Five protons and five neutrons in the 0h11/2 shell with a schematic force: bounds on the lowest T = 0 level

Five protons and five neutrons occupy one j = 11/2 orbit, a finite basis of 24 states. In MeV,
H = 3 n₀ − 3 n₁ − 3 n₂ + n₃ + 3 n₄ − 3 n₅ − 3 n₆ − 2 n₇ − 3 n₈ + n₉ − 2 n₁₁,
where n_J counts the pairs of angular momentum J = 0, …, 11 (isospin 1 for even J, 0 for odd). Bound E, the lowest of the 7,334 levels with isospin T = 0 and any total spin I.

Bounds are rounded outwards (lower ones down, upper ones up), and the certificate's collected terms down. Gaps and percentages come from the printed numbers.

⟨H⟩ depends only on the mean n_J ≥ 0, so minimizing it under any conditions that every state obeys bounds E from below. There are 10·9/2 = 45 pairs, so E ≥ 45·(−3) = −135. Written as a sum over pairs, T² fixes Y = n₀ + n₂ + n₄ + n₆ + n₈ + n₁₀ at T(T + 1)/2 + 3·10·8/8 = 30. These sum rules still give −135.00, at n₁ = 15 and n₂ = 30.

The square of the rank-k multipole operator (k = 1, …, 11) can't be negative. Recoupled into pairs, it is G_k = 10 + 2 Σ R_k(J) n_J ≥ 0, with R_k(J) = −12(−1)^J{11/2 11/2 J; 11/2 11/2 k} (a 6j symbol). The isovector one (k ≥ 1) is G′_k = 30 + 2 (Σ_(J even) − 3 Σ_(J odd)) R_k(J) n_J ≥ 0. The SO(5) quasi-spin Casimir gives n₀ = [(10 − v)(20 − v)/4 + t(t + 1)]/12 at seniority v and reduced isospin t. State counting allows (v, t) = (2, 0), (4, 1), (6, 2), (6, 0), (8, 1) and (10, 0), with n₀ = 3, 13/6, 5/3, 7/6, 2/3 and 0, so n₀ ≤ 3.

Of these 23 inequalities the minimum violates ten. Each step imposes the violated one that raises the bound most. Only the closest runners-up are named, and bounds come from the unrounded minima.
1. G₈ = 10 + (92378 n₀ − 646 n₁ − 47158 n₂ + 4522 n₃ + 36499 n₄ − 15485 n₅ − 25365 n₆ + 36411 n₇ − 22287 n₈ + 7681 n₉ − 1463 n₁₀ + 121 n₁₁)/46189 is −20.8 there. Imposing G₈ ≥ 0 gives E ≥ −129.17, at n₁ ≈ 9.16, n₇ ≈ 5.84 and n₈ = 30. In its place, G₁ (which was −74) would give −132.55, G₃ (which was −47) would give no gain and G₅ (which was −7.0) would give no gain.
2. G₁ = 10 − (286 n₀ + 278 n₁ + 262 n₂ + 238 n₃ + 206 n₄ + 166 n₅ + 118 n₆ + 62 n₇ − 2 n₈ − 74 n₉ − 154 n₁₀ − 242 n₁₁)/143 is −9.92 there. Imposing G₁ ≥ 0 gives E ≥ −126.47, at n₁ ≈ 6.47, n₇ ≈ 5.78, n₈ = 30 and n₁₁ ≈ 2.75. In its place, G₂ (which was −9.0) would give −126.87, G′₂ (which was −35) would give −127.55 and G′₁₁ (which was −17) would give −128.15.
3. G₂ = 10 + (10010 n₀ + 9170 n₁ + 7562 n₂ + 5330 n₃ + 2690 n₄ − 70 n₅ − 2590 n₆ − 4438 n₇ − 5110 n₈ − 4030 n₉ − 550 n₁₀ + 6050 n₁₁)/5005 is −10.6 there. Imposing G₂ ≥ 0 gives E ≥ −121.66, at n₀ ≈ 1.02, n₁ ≈ 7.77, n₇ ≈ 2.59, n₈ ≈ 28.98 and n₁₁ ≈ 4.64. In its place, G₇ (which was −14) would give −123.84.
4. G′₂ = 30 + (10010 n₀ − 27510 n₁ + 7562 n₂ − 15990 n₃ + 2690 n₄ + 210 n₅ − 2590 n₆ + 13314 n₇ − 5110 n₈ + 12090 n₉ − 550 n₁₀ − 18150 n₁₁)/5005 is −50.2 there. Imposing G′₂ ≥ 0 gives E ≥ −118.28, at n₀ ≈ 0.725, n₁ ≈ 2.63, n₂ ≈ 5.31, n₇ ≈ 7.05, n₈ ≈ 23.97 and n₁₁ ≈ 5.32. In its place, G₇ (which was −17) would give −119.36.
5. G′₈ = 30 + (92378 n₀ + 1938 n₁ − 47158 n₂ − 13566 n₃ + 36499 n₄ + 46455 n₅ − 25365 n₆ − 109233 n₇ − 22287 n₈ − 23043 n₉ − 1463 n₁₀ − 363 n₁₁)/46189 is −2.1 there. Imposing G′₈ ≥ 0 gives E ≥ −117.65, at n₀ = 43/48, n₁ ≈ 2.41, n₂ = 245/48, n₅ ≈ 0.610, n₇ ≈ 6.63, n₈ = 24 and n₁₁ ≈ 5.36. In its place, G₆ (which was −5.5) would give −117.83.
6. G₆ = 10 + (4862 n₀ + 2006 n₁ − 1258 n₂ − 2210 n₃ − 425 n₄ + 1651 n₅ + 1203 n₆ − 1209 n₇ − 1335 n₈ + 1885 n₉ − 803 n₁₀ + 121 n₁₁)/2431 is −4.66 there. Imposing G₆ ≥ 0 gives E ≥ −117.39, at n₀ ≈ 0.830, n₁ ≈ 1.89, n₂ ≈ 4.17, n₅ ≈ 0.470, n₆ ≈ 5.08, n₇ ≈ 6.56, n₈ ≈ 19.92 and n₁₁ ≈ 6.08. In its place, G₇ (which was −4.4) would give −117.43.
Now all 23 hold. For a certificate, subtract the conditions with rounded multipliers, collect terms, and give all 45 pairs the lowest coefficient:
H ≥ H − 1.582 G₈ − 0.2805 G₁ − 0.4452 G₂ − 0.1539 G′₂ − 0.2763 G′₈ − 0.05515 G₆ − 0.9944 (Y − 30)
≥ −6.7025 − 2.4585 n₀ − 2.4595 n₁ − 2.4599 n₂ + 1.4608 n₃ + 0.6288 n₄ − 2.4596 n₅ − 2.4598 n₆ − 2.4593 n₇ − 2.4598 n₈ + 0.6735 n₉ − 1.1536 n₁₀ − 2.4595 n₁₁
≥ −6.7025 − 45·2.4599 ≥ −117.40. The unrounded certificate, which isn't printed, proves the stronger −117.39.
Leaving out one group at a time, the linear program falls to −125.78 without the even-rank G_k, to −121.40 without the odd-rank G_k and to −119.36 without the G′_k, and can spare seniority.

Trial states in this sector bound E from above. The best T = 0 vector in 28,160 determinants (4 s), with n_J ≈ 1.03, 1.13, 3.26, 0.74, 2.55, 1.35, 5.85, 3.98, 13.60, 2.79, 3.71, 5.01, gives E ≤ −79.29. The best vector's excess of 38.11 MeV over −117.40 comes from the certificate's terms (multiplier times value in the unrounded state), led by 3.1334·2.79 for n₉ (23%), 3.0887·2.55 for n₄ (21%), 1.582·4.07 for G₈ (17%), 1.3063·3.71 for n₁₀ (13%) and 0.2763·11.2 for G′₈ (8%).

For O of the form a†a†a† (T1) or a†a†a (T2), the three-body terms of O†O + OO† ≥ 0 cancel, which leaves 61 matrix conditions on the n_J, of size ≤ 12. Step 6 violates 32, above all T2 at rank 15/2 and isospin 1/2. That one implies 50 n₀ − 9 n₁ + 15 n₂ − 32 n₃ + 8 n₄ + 22 n₅ + 20 n₆ + 14 n₇ − 21 n₈ + 78 n₉ + 2 n₁₀ − 18 n₁₁ ≥ 0, where step 6 has −237, and this cut alone gives −115.68. With all 61, a minimum (uncertified) has n_J ≈ 1.50, 1.31, 3.76, 0.61, 1.21, 0.82, 5.49, 4.24, 16.18, 2.80, 1.86, 5.22.
conditions | E ≥ | gap | time
sum rules | −135.00 | 203% | <1 ms
linear program | −117.39 | 138% | 5 ms
+ T1 | −103.07 | 86% | 50 ms
+ T2 | −90.07 | 39% | 0.1 s
Gaps to the upper bound are shares of the 27.51 MeV of binding below −51.78, the mean energy of all T = 0 states. So −90.07 ≤ E ≤ −79.29 MeV, with the lower bound from the T2 row, whose own certificate isn't printed.

With five protons, other numbers of neutrons and the least isospin that each allows, the two lower bounds and the upper one are:
neutrons | levels | linear program | + T1, T2 | E ≤
3 | 5,238 | −77.74 | −67.21 | −52.58
4 | 8,364 | −97.31 | −79.96 | −65.92
5 | 7,334 | −117.39 | −90.07 | −79.29
6 | 14,644 | −136.54 | −104.12 | −94.38
7 | 16,677 | −154.96 | −115.78 | −104.36
The second difference E(4) + E(6) − 2E(5) is therefore between −25.50 and 19.84 MeV. Its sign is left open.